Conserved strings in an Ising model with transverse fields on some sites on a star with five arms

Each site has a spin ½ with Pauli matrices X, Y, Z, and a string is a product of these. Find the lowest eigenvalue E₀, and the next, of
  (a) H = Z₁Z₂ + Z₁Z₃ + Z₁Z₄ + Z₁Z₅ + Z₁Z₆ − X₁
  (b) H = Z₁Z₂ + Z₁Z₃ + Z₁Z₄ + Z₁Z₅ + Z₁Z₆ − 3X₂ − X₆

Lower bounds are rounded down. Percentages come from the rounded numbers as printed.

(a) A sum Σ aP of mutually anticommuting strings squares to Σ a², so it is at least −√(Σ a²). Splitting the terms into such groups,
  −X₁ + Z₁Z₂ ≥ −√(1 + 1) = −√2
  Z₁Z₃ + Z₁Z₄ + Z₁Z₅ + Z₁Z₆ ≥ −4 (term by term)
and E₀ ≥ −4 − √2 ≥ −5.4143.

The independent strings q₁ = Z₂Z₃, q₂ = Z₂Z₄, q₃ = Z₂Z₅ and q₄ = Z₂Z₆ commute with each other and with every term, so each can be set to ±1. Since Z₁Z₃ = q₁·Z₁Z₂, Z₁Z₄ = q₂·Z₁Z₂, Z₁Z₅ = q₃·Z₁Z₂, Z₁Z₆ = q₄·Z₁Z₂,
  H = (1 + q₁ + q₂ + q₃ + q₄)Z₁Z₂ − X₁.
Here Z₁Z₂ and X₁ anticommute. In a sector their sum is traceless, and gives a square root with either sign.

Each row is a sector. Its lowest level is the constant, if any, minus the length of each vector of coefficients.
q₁ q₂ q₃ q₄ | coefficients of Z₁Z₂, X₁ | lowest level
+ + + + | (5, −1) | −√26 ≈ −5.099
+ + + − | (3, −1) | −√10 ≈ −3.162
+ + − + | (3, −1) | −√10 ≈ −3.162
+ + − − | (1, −1) | −√2 ≈ −1.414
+ − + + | (3, −1) | −√10 ≈ −3.162
+ − + − | (1, −1) | −√2 ≈ −1.414
+ − − + | (1, −1) | −√2 ≈ −1.414
+ − − − | (−1, −1) | −√2 ≈ −1.414
− + + + | (3, −1) | −√10 ≈ −3.162
− + + − | (1, −1) | −√2 ≈ −1.414
− + − + | (1, −1) | −√2 ≈ −1.414
− + − − | (−1, −1) | −√2 ≈ −1.414
− − + + | (1, −1) | −√2 ≈ −1.414
− − + − | (−1, −1) | −√2 ≈ −1.414
− − − + | (−1, −1) | −√2 ≈ −1.414
− − − − | (−3, −1) | −√10 ≈ −3.162

Each choice of the q's and of the roots' signs holds two states. So E₀ = −√26 ≈ −5.0990, with two states. The next level is −√10, and the gap is −√10 + √26 ≈ 1.9367. The first bound was 6.2% too low.

(b) Grouping the terms,
  −3X₂ + Z₁Z₂ ≥ −√(9 + 1) = −√10
  −X₆ + Z₁Z₆ ≥ −√(1 + 1) = −√2
  Z₁Z₃ + Z₁Z₄ + Z₁Z₅ ≥ −3 (term by term)
and E₀ ≥ −3 − √2 − √10 ≥ −7.5765.

The independent strings q₁ = Z₁Z₃, q₂ = Z₁Z₄ and q₃ = Z₁Z₅ commute with each other and with every term, so each can be set to ±1. Since Z₁Z₃ = q₁, Z₁Z₄ = q₂, Z₁Z₅ = q₃,
  H = q₁ + q₂ + q₃ + Z₁Z₂ − 3X₂ + Z₁Z₆ − X₆.
Here Z₁Z₂ and X₂ anticommute, and Z₁Z₆ and X₆ anticommute, while the two groups commute. In a sector both groups and their product are traceless, so each gives a square root with either sign.

q₁ q₂ q₃ | constant | coefficients of Z₁Z₂, X₂ | coefficients of Z₁Z₆, X₆ | lowest level
+ + + | 3 | (1, −3) | (1, −1) | 3 − √2 − √10 ≈ −1.576
+ + − | 1 | (1, −3) | (1, −1) | 1 − √2 − √10 ≈ −3.576
+ − + | 1 | (1, −3) | (1, −1) | 1 − √2 − √10 ≈ −3.576
+ − − | −1 | (1, −3) | (1, −1) | −1 − √2 − √10 ≈ −5.576
− + + | 1 | (1, −3) | (1, −1) | 1 − √2 − √10 ≈ −3.576
− + − | −1 | (1, −3) | (1, −1) | −1 − √2 − √10 ≈ −5.576
− − + | −1 | (1, −3) | (1, −1) | −1 − √2 − √10 ≈ −5.576
− − − | −3 | (1, −3) | (1, −1) | −3 − √2 − √10 ≈ −7.576

Each choice of the q's and of the roots' signs holds two states. So E₀ = −3 − √2 − √10 ≈ −7.5765, with two states. The next level is −1 − √2 − √10, and the gap is 2. The first bound was already exact.